Charge transfer with three strictly correlated electrons on 7 sites of a body-centred cubic lattice

A finite lattice model has three electrons, at most one per site. With coordinates in units of 1/√3, the sites are A (1,0,0), B (1,2,0), C (3,2,0), D (0,1,1), E (2,1,1), F (1,0,2), G (1,2,2). The screened pair energy 200 exp(−r/3)/r is rounded to w = 143, 118, 71, 55, 51 at squared distances r² = 1, 4/3, 8/3, 11/3, 4. For 0 ≤ x ≤ 0.6 the mean occupations are ρ = A x, B 0.05 + x, C 0.1 + x, D 0.9 − x, E 0.6 − x, F 0.85 − x, G 0.5. A plan is a mixture of configurations (lists of occupied sites) with these means, and V(x) is the least mean repulsion of any plan.

The pair energies are
    B   C   D   E   F   G
A 118  71 143 143 118  71
B     118 143 143  71 118
C          55 143  51  71
D             118 143 143
E                 143 143
F                     118

Lower bounds. For a potential u on the sites, let c be the least of repulsion minus summed u over the 35 configurations. Averaging over a plan gives V(x) ≥ c + Σ u_i ρ_i(x), a line of slope u_A + u_B + u_C − u_D − u_E − u_F. Each u below is optimal at the stated x, and a configuration that attains c is in brackets.
1. At x = 0, u = (67, 67, 0, 164, 155, 155, 155) has c = 307 − 377 = −70 (AFG) and Σuρ = 453.2 − 340x, so V ≥ 383.2 − 340x.
2. At x = 0.6, u = (47, 94, 0, 103, 88, 27, 47) has c = 307 − 188 = 119 (ABG) and Σuρ = 196.65 − 77x, so V ≥ 315.65 − 77x.
3. Lines 1 and 2 cross at x ≈ 0.26, where u = (105, 105, 0, 152, 155, 105, 105) has c = 307 − 315 = −8 (ABF) and Σuρ = 376.8 − 202x, so V ≥ 368.8 − 202x.
4. Lines 1 and 3 cross at x ≈ 0.10, where u = (108, 108, 0, 205, 155, 155, 155) has c = 357 − 468 = −111 (ADG) and Σuρ = 492.15 − 299x, so V ≥ 381.15 − 299x.
5. Lines 2 and 3 cross at x ≈ 0.43, where u = (56, 94, 0, 103, 117, 56, 67) has c = 307 − 217 = 90 (ABG) and Σuρ = 248.7 − 126x, so V ≥ 338.7 − 126x.
6. Lines 3 and 4 cross at x ≈ 0.13, where u = (108, 108, 0, 158, 155, 108, 108) has c = 307 − 324 = −17 (ABF) and Σuρ = 386.4 − 205x, so V ≥ 369.4 − 205x.
7. Lines 3 and 5 cross at x ≈ 0.40, where u = (83, 94, 0, 130, 144, 83, 94) has c = 307 − 271 = 36 (ABG) and Σuρ = 325.65 − 180x, so V ≥ 361.65 − 180x.
8. Lines 2 and 5 cross at x ≈ 0.47, where u = (47, 94, 0, 103, 108, 47, 67) has c = 307 − 208 = 99 (ABG) and Σuρ = 235.65 − 117x, so V ≥ 334.65 − 117x.

Upper bounds. At both ends, and wherever the highest line changes, a plan attains it:
x = 0: 0.45 DEF + 0.25 DFG + 0.15 DEG + 0.05 BFG + 0.05 CDF + 0.05 CFG costs 0.45·404 + 0.25·404 + 0.15·404 + 0.05·307 + 0.05·249 + 0.05·240 = 383.2.
Lines 1 and 4, x = 2.05/41 = 0.05: 0.35 DEF + 0.2 DEG + 0.15 CDF + 0.15 DFG + 0.1 BFG + 0.05 AFG costs 0.35·404 + 0.2·404 + 0.15·249 + 0.15·404 + 0.1·307 + 0.05·307 = 366.2.
Lines 4 and 6, x = 11.75/94 = 0.125: 0.275 DEG + 0.225 CDF + 0.2 DEF + 0.125 AFG + 0.1 BFG + 0.075 BDF costs 0.275·404 + 0.225·249 + 0.2·404 + 0.125·307 + 0.1·307 + 0.075·357 = 343.775.
Lines 6 and 3, x = 0.6/3 = 0.2: 0.35 DEG + 0.3 CDF + 0.15 ABF + 0.1 BFG + 0.05 AFG + 0.05 DEF costs 0.35·404 + 0.3·249 + 0.15·307 + 0.1·307 + 0.05·307 + 0.05·404 = 328.4.
Lines 3 and 7, x = 7.15/22 = 0.325: 0.425 CDF + 0.2 ABG + 0.125 AEG + 0.1 BFG + 0.075 BDE + 0.075 DEG costs 0.425·249 + 0.2·307 + 0.125·357 + 0.1·307 + 0.075·404 + 0.075·404 = 303.15.
Lines 7 and 5, x = 22.95/54 = 0.425: 0.325 CDF + 0.225 ABG + 0.2 ACG + 0.15 BDE + 0.075 BFG + 0.025 BEF costs 0.325·249 + 0.225·307 + 0.2·213 + 0.15·404 + 0.075·307 + 0.025·357 = 285.15.
Lines 5 and 8, x = 4.05/9 = 0.45: 0.3 CDF + 0.25 ABG + 0.2 ACG + 0.15 BDE + 0.05 BCF + 0.05 BFG costs 0.3·249 + 0.25·307 + 0.2·213 + 0.15·404 + 0.05·240 + 0.05·307 = 282.
Lines 8 and 2, x = 19/40 = 0.475: 0.3 ABG + 0.275 CDF + 0.175 ACG + 0.125 BDE + 0.1 BCF + 0.025 CDG costs 0.3·307 + 0.275·249 + 0.175·213 + 0.125·404 + 0.1·240 + 0.025·269 = 279.075.
x = 0.6: 0.3 ABG + 0.25 BCF + 0.15 ACD + 0.15 ACG + 0.1 BCD + 0.05 CDG costs 0.3·307 + 0.25·240 + 0.15·269 + 0.15·213 + 0.1·316 + 0.05·269 = 269.45.
Mixing neighbouring plans attains it in between, so V is exact throughout. Its greatest sag below its end-to-end chord is 18.44, and relative to that the largest gap was 114% with 2 lines, 12% with 3 or 4, 8.5% with 5 or 6 and 1.0% with 7.

At a kink two potentials are optimal, so their difference stops a combination of counts n from fluctuating:
x | slope | in every optimal plan
0.05 | −340 → −299 | n(ABD) = 1
0.125 | −299 → −205 | n(DFG) = 2
0.2 | −205 → −202 | n(CE) − n(D) = 0
0.325 | −202 → −180 | 2n(C) + n(BEG) = 2
0.425 | −180 → −126 | n(BC) = 1
0.45 | −126 → −117 | n(AEF) = 1
0.475 | −117 → −77 | n(EFG) = 1
For any bias b between −299 and −205, V(x) − bx is least at x = 0.125.